Stability against breakup of charges (−1, −1, −1, −1, +4) of masses (10, 5, 3, 2, 1) in a plane

Five point charges move in a continuous plane, with H = Σ pᵢ²/2mᵢ + Σᵢ<ⱼ qᵢqⱼ/rᵢⱼ and ħ = 1. Particles 1 to 5 have charges −1, −1, −1, −1, +4 and masses 10, 5, 3, 2, 1. E is the bottom of the spectrum, at zero total momentum. Labels such as 15 name groups of particles. Is there a bound state, and by how much?

All bounds are rounded outwards (lower ones down, upper ones up). Percentages come from the printed numbers and, except the first trial function's, are rounded down.

By the HVZ theorem the continuum starts at the lowest breakup into two fragments. A trial energy proves binding only against lower bounds on those. A fragment with no attraction counts as 0, and a pair with attraction −g/r and ν = 1/mᵢ + 1/mⱼ has −2g²/ν. Triples are bounded below by a verified local energy (Barta) or by their pairs, and quadruples by a splitting into triples. Upper bounds come from Gaussians or from their own breakups. Rounded outwards:
15: g = 4, ν = 1.1, energy [−29.091, −29.090]
25: g = 4, ν = 1.2, energy [−26.667, −26.666]
35: g = 4, ν = 4/3, energy −24
45: g = 4, ν = 1.5, energy [−21.334, −21.333]
125: [−56.539, −56.286], at least 93% below its pair 15
135: [−52.405, −52.208], at least 79% below its pair 15
145: [−48.704, −48.557], at least 66% below its pair 15
235: [−49.078, −48.921], at least 83% below its pair 25
245: [−45.684, −45.536], at least 70% below its pair 25
345: [−42.499, −42.371], at least 76% below its pair 35
1235: [−76.201, −71.829]
1245: [−72.275, −68.647]
1345: [−68.053, −64.827]
2345: [−64.313, −61.407]

The breakups are:
fragments | their charges | energy
1235 + 4 | +1, −1 | [−76.201, −71.829]
1245 + 3 | +1, −1 | [−72.275, −68.647]
1345 + 2 | +1, −1 | [−68.053, −64.827]
2345 + 1 | +1, −1 | [−64.313, −61.407]
125 + 34 | +2, −2 | [−56.539, −56.286]
135 + 24 | +2, −2 | [−52.405, −52.208]
235 + 14 | +2, −2 | [−49.078, −48.921]
145 + 23 | +2, −2 | [−48.704, −48.557]
245 + 13 | +2, −2 | [−45.684, −45.536]
345 + 12 | +2, −2 | [−42.499, −42.371]
234 + 15 | −3, +3 | [−29.091, −29.090]
134 + 25 | −3, +3 | [−26.667, −26.666]
124 + 35 | −3, +3 | −24
123 + 45 | −3, +3 | [−21.334, −21.333]
1234 + 5 | −4, +4 | 0
The threshold is in [−76.201, −71.829]. If the lowest breakup has oppositely charged fragments, their 1/r tail binds them. Here every breakup is of that type. So the system is bound whatever a trial function gives.

A first trial function is exp(−Σ aᵢⱼrᵢⱼ²), with a₁₅ = 16, a₂₅ = 12, a₃₅ = 7.1, a₄₅ = 1.9 and the rest zero. Its kinetic energy is Σaν ≈ (16 × 1.1 + 12 × 1.2 + 7.1 × 4/3 + 1.9 × 1.5) ≈ 44.3. Each ⟨1/r⟩ is √(2π/Ω), where Ω is the pair's resistance in a network of conductances aᵢⱼ: Ω₁₂ = 0.1458, Ω₁₃ = 0.2033, Ω₁₄ = 0.5888, Ω₁₅ = 0.06250, Ω₂₃ = 0.2242, Ω₂₄ = 0.6096, Ω₂₅ = 0.08333, Ω₃₄ = 0.6672, Ω₃₅ = 0.1408, Ω₄₅ = 0.5263. The potential energy is 6.565 + 5.559 + 3.267 − 4 × 10.03 + 5.294 + 3.210 − 4 × 8.683 + 3.069 − 4 × 6.680 − 4 × 3.455 ≈ −88.4. The total, about −44.1, is 42% short of −76.201.

Sums of such Gaussians, with every aᵢⱼ locally optimized as a random search adds terms, under a growing cap on their widths, give in ball arithmetic the upper bounds U. Margins are relative, and rounded down.
Gaussians | U | margin below −76.201 | below −71.829 (no proof) | seconds
1 | −58.4 | −23.4% | −18.7% | 0.02
4 | −70.5 | −7.49% | −1.86% | 0.2
12 | −75.7 | −0.658% | 5.38% | 0.5
35 | −77.319 | 1.46% | 7.64% | 1.6
100 | −77.737 | 2.01% | 8.22% | 4.8
300 | −77.816 | 2.11% | 8.33% | 26

U first passes −76.201 with 35 Gaussians. The system is bound, by at least 1.61. A separate splitting of H into triples gives E ≥ −87.95, so the binding energy is at most 16.2.

In the last trial state (⟨1/r⟩ is rounded so as to raise the energy, and ⟨r⟩ is uncertified):
pairs | qᵢqⱼ | ⟨1/r⟩ | ⟨r⟩ | ⟨r⟩ of the pair alone
12 | +1 | 11.033 | 0.143 | –
13 | +1 | 9.2629 | 0.176 | –
14 | +1 | 7.3930 | 0.230 | –
15 | −4 | 16.166 | 0.118 | 0.138
23 | +1 | 8.4188 | 0.193 | –
24 | +1 | 6.8439 | 0.245 | –
25 | −4 | 14.249 | 0.135 | 0.150
34 | +1 | 6.0979 | 0.271 | –
35 | −4 | 11.722 | 0.167 | 0.167
45 | −4 | 9.0330 | 0.223 | 0.188